Exactly solvable pieces for the spin-1/2 Heisenberg model on the line graph of the hyperkagome lattice, J = (1, 1, 1)

Spins 1/2 sit on the infinite line graph of the hyperkagome lattice (a site on each of its bonds, with two sites joined if those bonds meet). Its 3D cell has twelve sites (A1 to A12), and A7(0,0,−1) is A7 shifted by (0,0,−1) cells. Each cell's 36 bonds form three symmetry classes:
class 1, J₁ = 1: A1–A2, A1–A4, A2–A4, A3–A6, A3–A8, A5–A9, A5–A11, A6–A8, A7–A10, A7–A12, A9–A11, A10–A12 (making triangles)
class 2, J₂ = 1: A1–A3, A1–A7(0,0,−1), A2–A8, A2–A11, A3–A7, A4–A5, A4–A12(0,0,−1), A5–A12(0,−1,−1), A6–A9(−1,0,0), A6–A10, A8–A11(−1,0,0), A9–A10(0,−1,−1) (making chains)
class 3, J₃ = 1: A1–A8, A1–A12(0,0,−1), A2–A3, A2–A5, A3–A10, A4–A7(0,0,−1), A4–A11, A5–A10(0,−1,−1), A6–A7, A6–A11(−1,0,0), A8–A9(−1,0,0), A9–A12(0,−1,−1) (making chains)
H = Σ J Sᵢ·Sⱼ counts each bond once, with ħ = 1. Bound the ground-state energy per site, e.

Decimal bounds are rounded outwards (lower ones down, upper ones up). Gaps and percentages come from the printed numbers.

Let cₖ be the mean of ⟨S·S⟩ over class k. The classes have 1, 1 and 1 bonds per site, so e = c₁ + c₂ + c₃. An operator inequality on a small piece, averaged over its symmetry copies, constrains c₁, c₂ and c₃ in any state. Minimizing e under such constraints gives a lower bound. A piece's sites are numbered as listed, and a sum of spins shares its letter with its quantum number.

Single bonds allow −3/4 ≤ c₁, c₂, c₃ ≤ 1/4, so e ≥ −9/4, with the optimum c = (−3/4, −3/4, −3/4).

Stars.
(a) On the six-arm star {A1, A2, A3, A4, A8, A7(0,0,−1), A12(0,0,−1)}, K = S₂+…+S₇ and T = S₁+K give S₁·K = (1/2)T(T+1) − (1/2)K(K+1) − 3/8, with minimum −2 at (K, T) = (3, 5/2) (next −3/2 at (2, 3/2), then −1 at (1, 1/2)). Its bonds 1–2, 1–4 (class 1), 1–3, 1–6 (class 2) and 1–5, 1–7 (class 3) give 2c₁ + 2c₂ + 2c₃ ≥ −2, which the last optimum's −9/2 violates.
By (a), e = (1/2)(2c₁ + 2c₂ + 2c₃) ≥ −1, now at c = (−1/4, −1/4, −1/2).

Simplices.
(b) On the triangle {A1, A3, A8}, T = S₁+S₂+S₃ gives S₁·S₂ + S₁·S₃ + S₂·S₃ = (1/2)T(T+1) − 9/8, with minimum −3/4 at T = 1/2 (next 3/4 at 3/2). Its bonds 2–3 (class 1), 1–2 (class 2) and 1–3 (class 3) give c₁ + c₂ + c₃ ≥ −3/4, which the last optimum's −1 violates.
By (b), e = (c₁ + c₂ + c₃) ≥ −3/4, now at c = (0, −1/4, −1/2).

Complete multipartite pieces.
(c) On the complete bipartite graph of 2 + 3 sites {A1, A2, A3, A4, A8}, K = S₁+S₂, L = S₃+S₄+S₅ and T = K+L give K·L = (1/2)T(T+1) − (1/2)L(L+1) − (1/2)K(K+1), with minimum −5/2 at (K, L, T) = (1, 3/2, 1/2) (next −1 at (1, 1/2, 1/2) and (1, 3/2, 3/2)). Its bonds 1–4, 2–4 (class 1), 1–3, 2–5 (class 2) and 1–5, 2–3 (class 3) give 2c₁ + 2c₂ + 2c₃ ≥ −5/2, which the last optimum's −3/2 satisfies.
They gain nothing, as c = (0, −1/4, −1/2) still satisfies all 5 inequalities kept for these pieces. The others aren't listed here.

Pieces with weighted inner bonds.
(d) On the bow tie {A1, A3, A8, A7(0,0,−1), A12(0,0,−1)}, K = S₂+S₃, L = S₄+S₅, M = K+L and T = S₁+M give 2S₁·M + S₄·S₅ + S₂·S₃ = T(T+1) − M(M+1) + (1/2)L(L+1) + (1/2)K(K+1) − 9/4, with minimum −5/2 at (K, L, M, T) = (0, 1, 1, 1/2) and (1, 1, 2, 3/2) (next −3/2 at (0, 0, 0, 1/2) and (1, 1, 1, 1/2)), up to swapping like groups of sites. Its bonds 2–3, 4–5 (class 1), 1–2, 1–4 (class 2) and 1–3, 1–5 (class 3), counted with their weights, give 2c₁ + 4c₂ + 4c₃ ≥ −5/2, which the last optimum's −3 violates.
(e) On the three-triangle windmill {A1, A2, A4, A3, A8, A7(0,0,−1), A12(0,0,−1)}, K = S₂+S₃, L = S₄+S₅, M = S₆+S₇, N = K+L+M and T = S₁+N give 2S₁·N + S₆·S₇ + S₄·S₅ + S₂·S₃ = T(T+1) − N(N+1) + (1/2)M(M+1) + (1/2)L(L+1) + (1/2)K(K+1) − 3, with minimum −13/4 at (K, L, M, N, T) = (0, 0, 1, 1, 1/2), (0, 1, 1, 2, 3/2) and (1, 1, 1, 3, 5/2) (next −9/4), up to swapping like groups of sites. Its bonds 1–2, 1–3, 2–3, 4–5, 6–7 (class 1), 1–4, 1–6 (class 2) and 1–5, 1–7 (class 3), counted with their weights, give 7c₁ + 4c₂ + 4c₃ ≥ −13/4, which the last optimum's −3 satisfies.
By (d) and (e), e = (3/20)(2c₁ + 4c₂ + 4c₃) + (1/10)(7c₁ + 4c₂ + 4c₃) ≥ −3/8 − 13/40 = −7/10, now at c = (−3/20, −7/30, −19/60).

Trial states give upper bounds.
Put A3, A5, A7, A8, A11 and A12 down and A1, A2, A4, A6, A9 and A10 up in every cell. Then 6 of 12, 6 of 12 and 12 of 12 bonds are antiparallel, so c = (0, 0, −1/4) and e ≤ −1/4 = −0.25.
On each antiparallel bond, with i up and j down, now apply exp(−2iθ SˣᵢSʸⱼ), and write s = sin θ, u = cos θ. These gates commute, and a partner of spin S shortens a site's mean spin by u^(2S). Summing 2S over a site's partners gives m = 4. With g = uᵐ⁻¹, a gated bond's ⟨S·S⟩ is multiplied by gᵢgⱼ + s(gᵢ + gⱼ), and any other's by u^(2S) for each partner that its ends don't share:
  c₁ = (1/16)u² + (1/16)u⁴ − (1/8)u⁶ − (1/4)su³
  c₂ = (1/8)u⁴ − (1/8)u⁶ − (1/4)su³
  c₃ = −(1/4)u⁶ − (1/2)su³
At s = 0.33, c ≈ (−0.0525, −0.0586, −0.3157) and e ≤ −0.4268.
Or isolate the braced squares {A1, A2, A3, A4}, {A9, A11, A5, A8(1,0,0)} and {A7, A10, A6, A12}, repeated in every cell. Rotation-averaged ground states make all other bonds vanish. On {A1, A2, A3, A4}, K = S₃+S₄ and T = S₁+S₂+K give S₁·S₂ + S₁·K + S₂·K = (1/2)T(T+1) − (1/2)K(K+1) − 3/4, with minimum −7/4 at (K, T) = (1, 0). So e ≤ (−3 × 7/4)/12 = −7/16 = −0.4375.

Each row keeps the pieces above it, except in the last column. Gaps run from the exact fractions above to the −7/16 of the product of pieces, relative to its magnitude.
pieces added | inequalities kept for these pieces (the strongest for each left side) | e ≥ | gap | e ≥ from these and single bonds
single bonds | 6 | −2.2500 | 414% | −2.2500
stars | 16 | −1.0000 | 129% | −1.0000
simplices | 2 | −0.7500 | 71% | −0.7500
complete multipartite pieces | 5 | −0.7500 | 71% | −1.2500
pieces with weighted inner bonds | 74 | −0.7000 | 60% | −0.7000
The last column also rests on:
  for complete multipartite pieces, e = (1/2)(2c₁ + 2c₂ + 2c₃) ≥ −5/4
Of the inequalities kept in all rows together, 92 aren't printed above, as no bound in the table needs them.

So −0.7000 ≤ e ≤ −0.4375. With e ≤ −7/16, the inequalities above force c₁ ≥ −0.500.

Varying J₂ alone also uses:
  2c₂ ≥ −1, from equal weights on the two-arm star {A1, A3, A7(0,0,−1)}
  2c₃ ≥ −1, from equal weights on the two-arm star {A1, A8, A12(0,0,−1)}
  5c₁ + 4c₃ ≥ −11/4, from weights 2 (1–2, 1–3, 1–4, 1–5) and 1 (4–5) on the 5-site piece {A1, A8, A12(0,0,−1), A2, A4}
  4c₁ + 2c₂ + 4c₃ ≥ −5/2, from weights 2 (1–2, 1–3, 1–4, 1–5) and 1 (2–3, 4–5) on the bow tie {A1, A2, A8, A4, A12(0,0,−1)}
  4c₁ + 7c₂ + 4c₃ ≥ −15/4, from weights 3 (1–2, 1–3, 1–4, 1–5) and 1 (3–4, 3–5, 4–5) on the 5-site piece {A1, A7(0,0,−1), A2, A3, A8}
  4c₁ + 4c₂ + 7c₃ ≥ −15/4, from weights 3 (1–2, 1–3, 1–4, 1–5) and 1 (3–4, 3–5, 4–5) on the 5-site piece {A1, A12(0,0,−1), A2, A3, A8}
The bound is then a broken line:
J₂ | optimal c | e ≥
0 to 4/19 | (−3/20, 7/80, −1/2) | −13/20 + (7/80)J₂
4/19 to 1/2 | (−9/44, 1/44, −19/44) | −7/11 + (1/44)J₂
1/2 to 8/11 | (−13/60, −1/20, −23/60) | −3/5 − (1/20)J₂
8/11 to 1 | (−3/20, −7/30, −19/60) | −7/15 − (7/30)J₂
1 to 7/4 | (−3/20, −19/60, −7/30) | −23/60 − (19/60)J₂
7/4 to 2 | (1/8, −1/2, −3/16) | −1/16 − (1/2)J₂